A particle in a nonomino

· A B ·
C D E F
G H I ·

A to I are unit squares. Bound the lowest eigenvalue λ of the continuum −∇² in the lettered region, with ψ = 0 on its walls. Then bound the probabilities of some well-occupied squares.

Bounds, including those on probabilities, are rounded outwards (lower ones down, upper ones up). Gaps and the probabilities' ranges come from the printed bounds.

Enlarging the region lowers λ, so the enclosing 4×3 box gives λ ≥ π²(1/16 + 1/9) ≥ 1.713. Rounding it into a disc of the same area 9 also lowers it (Faber–Krahn), so λ ≥ 2.4048²π/9 ≥ 2.018. Along a wall-to-wall chord of length ℓ, the kinetic energy is at least π²/ℓ² per unit probability. Summed over the axis-parallel chords through a point, 1/ℓ² is 1/16 + 1/9 = 25/144 in D and E; 1/9 + 1/9 = 2/9 in H and I; 1/16 + 1/4 = 5/16 in C; 1/9 + 1/4 = 13/36 in A, B and G; 1/16 + 1 = 17/16 in F. So λ ≥ 25π²/144 ≥ 1.713.

The inscribed 2×3 rectangle ABDEHI gives λ ≤ 13π²/36 ≤ 3.565. A better trial state mixes the normalized ground states of three rectangles, each extended by zero: u₁ on ABDEHI (2×3, level 3.565), u₂ on CDEGHI (3×2, level 3.565) and u₃ on CDEF (4×1, level 10.49). Where they overlap, (∫uᵢuⱼ, ∫∇uᵢ·∇uⱼ) is (0.656, 1.44) for u₁u₂; (0.607, 1.05) for u₁u₃; (0.534, 1.65) for u₂u₃. These are rounded to the safe side, and ψ = 10u₁ + 9u₂ + u₃ has ∫ψ² ≥ 321.832 and ∫|∇ψ|² ≤ 965.655, so λ ≤ 3.001.

Hersch's method gives each shared edge its own number p, and adds p∫ψ² over that edge to the energy on one side and −p∫ψ² on the other, which changes nothing in total. Each square then separates into intervals with these Robin coefficients at their ends (∞ at walls), and λ is at least the lowest square's level. The table gives each interval's two coefficients and its ground state, with rounded constants and coordinates measured within the square, and adds up the exact levels, each rounded down.

square | x ends: ground state | y ends: ground state | level ≥
A | (∞, 0.15): sin(1.66x) | (−1.1, ∞): sinh(0.553(1−y)) | 2.758 − 0.307 = 2.451
B | (−0.15, ∞): sin(1.47(1−x)) | (−0.9, ∞): sin(0.542(1−y)) | 2.158 + 0.294 = 2.452
C | (∞, −1.24): sinh(0.869x) | (0.4, ∞): sin(1.79(1−y)) | −0.756 + 3.206 = 2.450
D | (1.24, 0.25): cos(1.08x − 0.85) | (0.42, 1.1): cos(1.13y − 0.36) | 1.168 + 1.274 = 2.442
E | (−0.25, 2.75): sin(0.979(1−x) + 0.34) | (0.79, 0.9): cos(1.21y − 0.58) | 0.958 + 1.474 = 2.432
F | (−2.75, ∞): sinh(2.73(1−x)) | (∞, ∞): sin(πy) | −7.435 + 9.869 = 2.434
G | (∞, −0.7): sin(0.921x) | (∞, −0.4): sin(1.26y) | 0.847 + 1.598 = 2.445
H | (0.7, 0.3): cos(0.945x − 0.64) | (∞, −0.42): sin(1.25y) | 0.892 + 1.551 = 2.443
I | (−0.3, ∞): sin(1.35(1−x)) | (∞, −0.79): sin(0.777y) | 1.829 + 0.604 = 2.433

Hence λ ≥ 2.432, set by E. Subdividing tightens this. Each row below uses the optimal p on its grid for the lower bound, and Rayleigh–Ritz with piecewise biquadratic functions for the upper one. Graded parts grow as 1:3:5:… from both ends.

parts per side | numbers p | functions | lower | upper | gap/upper | time
1 | 11 | 23 | 2.441 | 2.628 | 7.1% | 10 ms
2 equal | 58 | 117 | 2.497 | 2.606 | 4.2% | 20 ms
4 equal | 260 | 521 | 2.544 | 2.596 | 2.0% | 50 ms
8 equal | 1096 | 2193 | 2.568 | 2.593 | 0.96% | 0.1 s
8 graded | 1096 | 2193 | 2.578 | 2.591 | 0.50% | 0.1 s
16 graded | 4496 | 8993 | 2.5864 | 2.5897 | 0.13% | 0.7 s

The certificate's 2.432 closes 72% of the gap between Faber–Krahn's 2.018 and the upper bound 2.5897.

Add a potential ±v where the ground state has probability P. As a trial state it gives λ(±v) ≤ λ ± vP, so with λ ≤ 2.5897, Hersch's lower bounds on λ(+v) and λ(−v) confine P.

place | v | λ(+v) ≥ | λ(−v) ≥ | proved range of P | best trial state
D | 0.5 | 2.7521 | 2.4063 | 32.4% to 36.7% | 34.6%
E | 0.5 | 2.6893 | 2.4670 | 19.9% to 24.6% | 22.2%
H | 0.5 | 2.6589 | 2.5013 | 13.8% to 17.7% | 15.8%
I | 1 | 2.6493 | 2.5058 | 5.9% to 8.4% | 7.1%